H⁻ in a trap, lowest ³S state: finding a lower bound with a short, complete proof

Electrons 1 and 2 move around a fixed nucleus of charge 1. Their distances from it are a and b, and from each other u, and ∇ acts on the coordinates of both. A harmonic trap of frequency 0.8 pulls both towards the nucleus. E is the lowest level with orbital angular momentum 0 whose spatial wave function is antisymmetric in 1 and 2. In atomic units
  H = −∇²/2 + V, with V = −1/a − 1/b + 1/u + 8a²/25 + 8b²/25.
A large variational calculation gives a computed E, which guides the searches but is not used in the proofs. The task is to prove a lower bound without a basis set, and to find an upper bound.

Use Hylleraas's coordinates s = a + b, t = a − b and u. Let p = ab, and let c = (a² + b² − u²)/(2ab) be the cosine of the angle at the nucleus. So V = 1/u − s/p + 4s²/25 + 4t²/25, and the configurations are |t| ≤ u ≤ s. The lowest state is unique and has no nodes beyond those that its symmetry forces, so it is χ times a function of s, t and u that is even in t, where χ = st. As ∇²χ = 0, ∇²(χf) = χΔf, where Δf = ∇²f + 2∇χ·∇f/χ. Then
  |∇s|² = 2, |∇t|² = 2, |∇u|² = 2, ∇s·∇t = 0, ∇s·∇u = s(1 − c)/u, ∇t·∇u = t(1 + c)/u, Δs = 4/s + 2s/p, Δt = 4/t − 2t/p, Δu = 8/u.

The local energy of φ = χ exp(−S) is
  W = Hφ/φ = V + ΔS/2 − |∇S|²/2.
For any state ψ of this form, integration by parts gives ⟨ψ|H − W|ψ⟩ = ∫|∇ψ − ψ∇φ/φ|²/2 ≥ 0, so E ≥ inf W (Barta's inequality). Here S must be finite inside the region. It may have cusps, but no kink across a surface, which would add a delta function to W. To be checked by hand, the proof must be short, so allow at most 55 terms in the numerator of W minus a constant, as one fraction in s, t and u. Limits are for ε → 0⁺. Proved bounds are rounded outwards.

A beam search adds simple terms to S one at a time, within that limit, with constants sized from the variational calculation. At each step it keeps up to three forms of S, judged by their gap to the computed E and the length of the numerator, and in all it tries about 200. The steps below retrace the start of the winning form, and show in hindsight that all but the last fall short of the final bound. Each new term is compared with others that are picked afterwards, from those that do clearly worse, or from the best few of those that are too long for the search.

Start with S = αs + β(a² + b²), for which
  W = 2α/s + 1/u + 6β + 2βa/s + 2βa/t + 2βb/s − 2βb/t + (α − 1)s/p + 4s²/25 + 4t²/25 − (α + βa + βb)² − (βa − βb)².
A search over simple configurations finds a few that bound inf W from above.
  At s = 1 + ε, t = 1, u = 1 (electron 2 at the nucleus, in line on the same side of the nucleus), εW tends to C₁ = 2α − 2, which must not be negative.
  At s = 3, t = 1, u = 3 (in line on opposite sides of the nucleus), W is W₁ = −α² − 6αβ − 10β² + 13α/6 + 10β + 13/30.
So inf W ≤ W₁ + C₁/2 = −α² − 6αβ − 10β² + 19α/6 + 10β − 17/30 = 721/360 − (12α + 36β − 19)²/144 − (4β − 1)²/16. Whatever the coefficients, that is at most 2.01.

Some candidates for a term γf, with all the coefficients optimized (computed):
  f | terms in the numerator | best γ | inf W
  t²/s | 13 | −0.12 | 2.12
  ln(3 + a²) + ln(3 + b²) | 68 | −0.59 | 2.21
  u²/s | 17 | −0.10 | 2.10
  su | 22 | no gain (meaning under about 1% of what is left to gain)
  t²/(5 + s²) | 42 | no gain
  u²/(5 + s)² | 53 | −1.4 | 2.00
Another candidate within the limit, ln(1 + a) + ln(1 + b), does better at this step. But the winning form has f = t²/s, for which Δf = 12/s − 6t²/(sp), so that S = αs + β(a² + b²) + γt²/s.
The winning form has two more terms, u and ln(5 + t²), which raise inf W to about 2.335 (computed). But no short proof is found beyond this step, so stop here.
This step's optimum has α ≈ 0.625, β ≈ 0.312 and γ ≈ −0.125. To leave room to round the coefficients, aim for E ≥ 2.1. No short proof of that is found, so settle for E ≥ 2.03. The best bound proved along the way is E ≥ 2.24, with S = 17s/25 + 31(a² + b²)/100 − 11t²/(100s) − u/10, but its proof is not short enough to check by hand.

Round the coefficients to fractions one at a time, optimizing the rest again. Repeat with larger denominators, and keep the shortest proof found. With S = 5s/8 + 3(a² + b²)/10 − t²/(8s),
  ∂S/∂s = 5/8 + t²/(8s²) + 3a/10 + 3b/10
  ∂S/∂t = −t/(4s) + 3a/10 − 3b/10
  ∂S/∂u = 0
  ΔS = 1/s + 18/5 + 6a/(5s) + 6a/(5t) + 6b/(5s) − 6b/(5t) + 5s/(4p) + 3t²/(4sp)
Multiply W − 2.03 by D = 1600s⁴u(s² − t²), which is positive, one part at a time:
  D(V − 2.03) = 1600s⁶ − 6400s⁵u − 1600s⁴t² − 3248s⁶u + 3248s⁴t²u + 256s⁸u − 256s⁴t⁴u
  DΔS/2 = 4800s⁵u + 1600s³t²u + 4800s⁶u − 4800s⁴t²u
  D|∇S|²/2 = u(25s² + 5t² + 12s³)²(s² − t²) + 4s²t²u(6s − 5)²(s² − t²)
    = 625s⁶u − 275s⁴t²u − 325s²t⁴u − 25t⁶u + 600s⁷u − 720s⁵t²u + 120s³t⁴u + 144s⁸u − 144s⁴t⁴u
  N = D(W − 2.03) = 1600s⁶ − 1600s⁵u − 1600s⁴t² + 1600s³t²u + 927s⁶u − 1277s⁴t²u + 325s²t⁴u + 25t⁶u − 600s⁷u + 720s⁵t²u − 120s³t⁴u + 112s⁸u − 112s⁴t⁴u
W is lowest near s = 2.7, t = 0, u = 2.7, so try simple squares, including some that are small there, along with factors that can't be negative in any configuration, and choose among them by linear programming:
  N = 100s²u(3 − s)²(s² − t²)² + 130s²t²u(2 − s)²(s² − t²) + s²u(27s² + 5t² + 40st² + 94s²t²)(s² − t²) + u(25t² + 12s⁴)(s² − t²)² + 1600s³(s − u)(s² − t²)
In the final forms, every term is a product of squares and of factors that are nonnegative in the allowed ranges, so W ≥ 2.03 everywhere, and E ≥ 2.03.

For an upper bound, try ψ = χP exp(−S), with S = αs and P a polynomial. With the parameters optimized (computed), a constant polynomial gives 2.766. Add up to three more terms, one at a time, for as long as each closes at least 5% of the gap to the computed E and leaves the working short.
For the first of them, nine candidates are tried. The best, and a few of those that do clearly worse, would give:
  t²u: 2.617
  t⁴: 2.672
  t²: 2.562
Keep t².
The other eight are tried for the next term, and are listed in the same way:
  u²: 2.561
  s²: 2.517
  s: 2.487
  u: 2.553
Keep s.
The other seven are tried for the next term, and are listed in the same way:
  su: 2.487
  t⁴: 2.485
  t²u: 2.479
  s²: 2.464
Keep s².

Take S = 15s/8 and P = 3 + t² − 9s + s². By the variational principle E ≤ ⟨WP² + |∇P|²/2⟩/⟨P²⟩, where ⟨X⟩ is the mean of X with weight |χ|² exp(−2S). Here
  W = V + ΔS/2 − |∇S|²/2 = 15/(4s) + 1/u − 225/64 + 7s/(8p) + 4s²/25 + 4t²/25
  P² = 9 − 54s + 87s² + 6t² − 18s³ − 18st² + s⁴ + 2s²t² + t⁴
  |∇P|²/2 = 81 − 36s + 4s² + 4t²
The volume element times |χ|² is proportional to s²t²u(s² − t²), with t from 0 to u, u from 0 to s and s from 0 to ∞. Every integral is then a sum of ∫sˡtᵐuⁿ exp(−ks) = (l + m + n + 2)!/((m + 1)(m + n + 2)kˡ⁺ᵐ⁺ⁿ⁺³).
With the exact means, ⟨P²⟩ ≈ 118.20 and ⟨WP² + |∇P|²/2⟩ ≈ 291.56, which proves E ≤ 2.467.

Together, 2.03 ≤ E ≤ 2.467, a window of 0.437.